Frustrating spins 1/2 on a butterfly with four outer sites

All 8 sites have spin s = 1/2. H = Σ J Sᵢ·Sⱼ over 13 bonds:
J = 1 on 1–3, 1–4, 1–5, 1–6, 2–3, 2–4, 2–7, 2–8
J = x on 1–2, 3–5, 3–7, 4–6, 4–8
As x rises from 0, bound the first point x* at which the ground state's total spin changes.

Bounds are rounded outwards (lower ones down, upper ones up), and the intercepts and slopes of the states' lines are rounded up. Percentages come from the printed bounds.

Write H = A + xB. For x ≤ 0, Lieb–Mattis applies to the sublattices {1,2} and {3…8}, of spins 2×1/2 = 1 and 6×1/2 = 3, so S = 2. Let E be the lowest energy with S = 2, and F that of the other 4 sectors. Certified diagonalization (<0.1 s) gives, at x = 0:
S | multiplets | energy ≥ | slope ⟨B⟩ ≤
0 | 14 | −2.351 | −0.105
1 | 28 | −2.689 | 0.526
2 | 20 | −2.957 | 1.111
3 | 7 | −0.781 | 1.167
4 | 1 | 1.999 | 1.251

Split B into solvable pieces, with S(…) summing spins:
  S₃·S(5,7) ≥ −(1/2)×(1 + 1) = −1; likewise S₄·S(6,8)
  S₁·S₂ ≥ −(1/2)×(1/2 + 1) = −0.75
So B ≥ −2×1 − 0.75 = −2.75. By Weyl, F ≥ −2.689 − 2.75x while E's state at x = 0 gives E ≤ −2.956 + 1.111x, so x* ≥ 0.267/3.861 ≥ 0.0691.

E and F are concave, so they lie above their chords and below their states' lines ⟨A⟩ + x⟨B⟩. The spin holds while one of E's lines is under F's chords, and has changed once one of F's lines is under E's chords. A coarse scan first finds the spin changed at x = 0.5, so start there.
x = 0.5: E ≥ −2.422 with line −2.931 + 1.021x, and F ≥ −2.516 (S = 0) with line −2.201 − 0.628x.
  −2.931 + 1.021x minus F's chord is −0.242 at 0 and 0.0955 at 0.5, so x* ≥ 0.5×0.242/0.3375 ≥ 0.358.
  −2.201 − 0.628x minus E's chord is 0.756 at 0 and −0.093 at 0.5, so x* ≤ 0.5×0.756/0.849 ≤ 0.446.
x = 0.4: E ≥ −2.525 with line −2.941 + 1.045x, and F ≥ −2.502 (S = 1) with line −2.659 + 0.395x.
  [0, 0.4] is safe: at worst, at 0.4, −2.523 < −2.502.
  −2.931 + 1.021x minus F's chord is −0.0206 at 0.4 and 0.0955 at 0.5, so x* ≥ 0.4 + 0.1×0.0206/0.1161 ≥ 0.417.
  −2.659 + 0.395x minus E's chord is 0.024 at 0.4 and −0.0395 at 0.5, so x* ≤ 0.4 + 0.1×0.024/0.0635 ≤ 0.438.
x = 0.45: E ≥ −2.4724 with line −2.937 + 1.0327x, and F ≥ −2.4863 (S = 0) with line −2.2373 − 0.5531x.
  −2.937 + 1.0327x minus F's chord is −0.02192 at 0.4 and 0.014015 at 0.45, so x* ≥ 0.4 + 0.05×0.02192/0.035935 ≥ 0.4304.
  −2.659 + 0.395x minus E's chord is 0.024 at 0.4 and −0.00885 at 0.45, so x* ≤ 0.4 + 0.05×0.024/0.03285 ≤ 0.4366.
x = 0.435: E ≥ −2.4879 with line −2.9386 + 1.0363x, and F ≥ −2.4883 (S = 1) with line −2.6521 + 0.377x.
  −2.9386 + 1.0363x minus F's chord is −0.02208 at 0.4 and 0.0004905 at 0.435, so x* ≥ 0.4 + 0.035×0.02208/0.0225705 ≥ 0.4342.
  −2.6521 + 0.377x minus E's chord is 0.0237 at 0.4 and −0.000205 at 0.435, so x* ≤ 0.4 + 0.035×0.0237/0.023905 ≤ 0.4347.

So 0.4342 ≤ x* ≤ 0.4347. The width is 0.12% of the lower end, and Weyl's bound reached 16% of that end. To first order in x, S = 1 would cross at (−2.689 + 2.957)/(1.111 − 0.526) ≈ 0.458. Classical spins start to cant near 0.382. Further diagonalization finds a ground state with S = 1 at x = 0.436; S = 0 at x = 0.5, 1, 1.5, 2, 3, 5 and 10.